A random-field ferromagnet on the square lattice, repeating every 25 sites

The infinite square lattice consists of the integer points (x, y), with metric R² = x² + y². Spins σ = ±1 have H = −Σ J σσ′ − Σ η σ, with bonds on the pairs at R² = 1. The couplings have periods (5,0) and (0,5). Counting x from 0 along each row, the rows y = 0 to 4 of a cell are abcde, fghij, klmno, pqrst, uvwxy. Two letters name a bond, which may cross into the next cell. Unless listed, J = 1 and η = 0.

Sample 1: η = 1 on a, h; η = −2 on i, k; η = 2 on q; η = −3 on o, v, x; η = 3 on d, n, u, w; η = −4 on e.
Sample 2: η = −1 on v; η = 1 on h, t, u; η = 2 on m, q; η = −3 on e, s, w; η = −4 on f, g, i, j, y; η = 4 on b, r.
Sample 3: η = −1 on h, k, x; η = −2 on c; η = 2 on d, g, s; η = −3 on f, t, y; η = 3 on r; η = −4 on w; η = 4 on i, l, p, u.
Sample 4: η = −1 on j; η = 1 on v; η = −2 on l; η = −3 on h; η = 3 on n, r; η = 4 on o, u.

Bound each sample's ground-state energy per cell, E₀, over all configurations of the infinite lattice.

Per cell, E = −S + 2W, where S is the sum of the strengths |J| and |η|, and W is that sum over the broken (positive) terms. A path of bonds between opposite fields, written [a…b], must break a bond or an end's field. If such paths are weighted so that those through each term add to at most its strength, their total weight is at most W. Those tried here repeat no letter and have at most 6 terms.

Sample 1 has S = 83. Its shortest candidates have 3 terms ([ae], [de], [di], [dx], [hi], [in], [no], [qv], [uv], [vw], [wx]), and the best weights give W ≥ 10. Breaking ae, de, dx, no, qv, uv, vw, wx, i in every cell (a single letter is a field) would pay for these, but gives [afk] no break. Allowing up to 4, 5 terms (22, 97 candidates) gives 14, 16.
The certificate puts weight 1 on [ae], [dx], [de], [hi], [in], [no], [qv], [uv], [vw], [wx], [eyu], [kpu], [klq], [dije], [nsto], [wrsx]. So E₀ ≥ −83 + 2·16 = −51.
Setting σ = −1 on the whole cell breaks a, d, h, n, q, u, w, so W = 16 and E₀ = −51. The shortest paths proved 63% of W.

Sample 2 has S = 95. Its shortest candidates have 3 terms ([bg], [bv], [gh], [hi], [qv], [rs], [rw], [st], [ty], [uv], [uy]), and the best weights give W ≥ 7. Breaking bg, rs, rw, uy, h, t, v in every cell would pay for these, but gives [bvw] no break. Allowing up to 4, 5 terms (38, 134 candidates) gives 13, 15.
The certificate puts weight 1 on [bg], [bv], [gh], [rw], [rs], [ty], [uy], [bcw], [baf], [mns], [qvw], [fklm], [glqr], [ihmr], [qpts]. So E₀ ≥ −95 + 2·15 = −65.
Setting σ = +1 only on m, r breaks hm, lm, mn, qr, rs, rw, b, h, q, t, u, so W = 15 and E₀ = −65. The shortest paths proved 47% of W.

Sample 3 has S = 93. Its shortest candidates have 3 terms ([cd], [dx], [fg], [gh], [hi], [kl], [kp], [pt], [rw], [st], [sx], [uy]), and the best weights give W ≥ 9. Breaking cd, fg, pt, rw, st, uy, h, k, x in every cell would pay for these, but gives [chi] no break. Allowing up to 4, 5 terms (48, 136 candidates) gives 16, 17.
The certificate puts weight 1 on [dx], [fg], [hi], [kp], [pt], [rw], [st], [uy], [cbg], [dcw], [fau], [fji], [sxy], [uvw], [chgl], [inot], [idey]. So E₀ ≥ −93 + 2·17 = −59.
Setting σ = −1 only on t, w, x, y breaks cw, dx, ey, ot, pt, rw, st, sx, uy, vw, c, f, h, k, so W = 17 and E₀ = −59. The shortest paths proved 53% of W.

Sample 4 has S = 71. Its shortest candidate has 3 terms ([jo]), and the best weights give W ≥ 1. Breaking jo in every cell would pay for it, but gives [hmr] no break. Allowing up to 4, 5 terms (11, 29 candidates) gives 5, 6.
The certificate puts weight 1 on [jo], [hmr], [hin], [lqr], [lko], [hcwv]. So E₀ ≥ −71 + 2·6 = −59.
Setting σ = +1 on the whole cell breaks h, j, l, so W = 6 and E₀ = −59. The shortest paths proved 17% of W.

All this took 0.2 s, with the cell's paths already listed.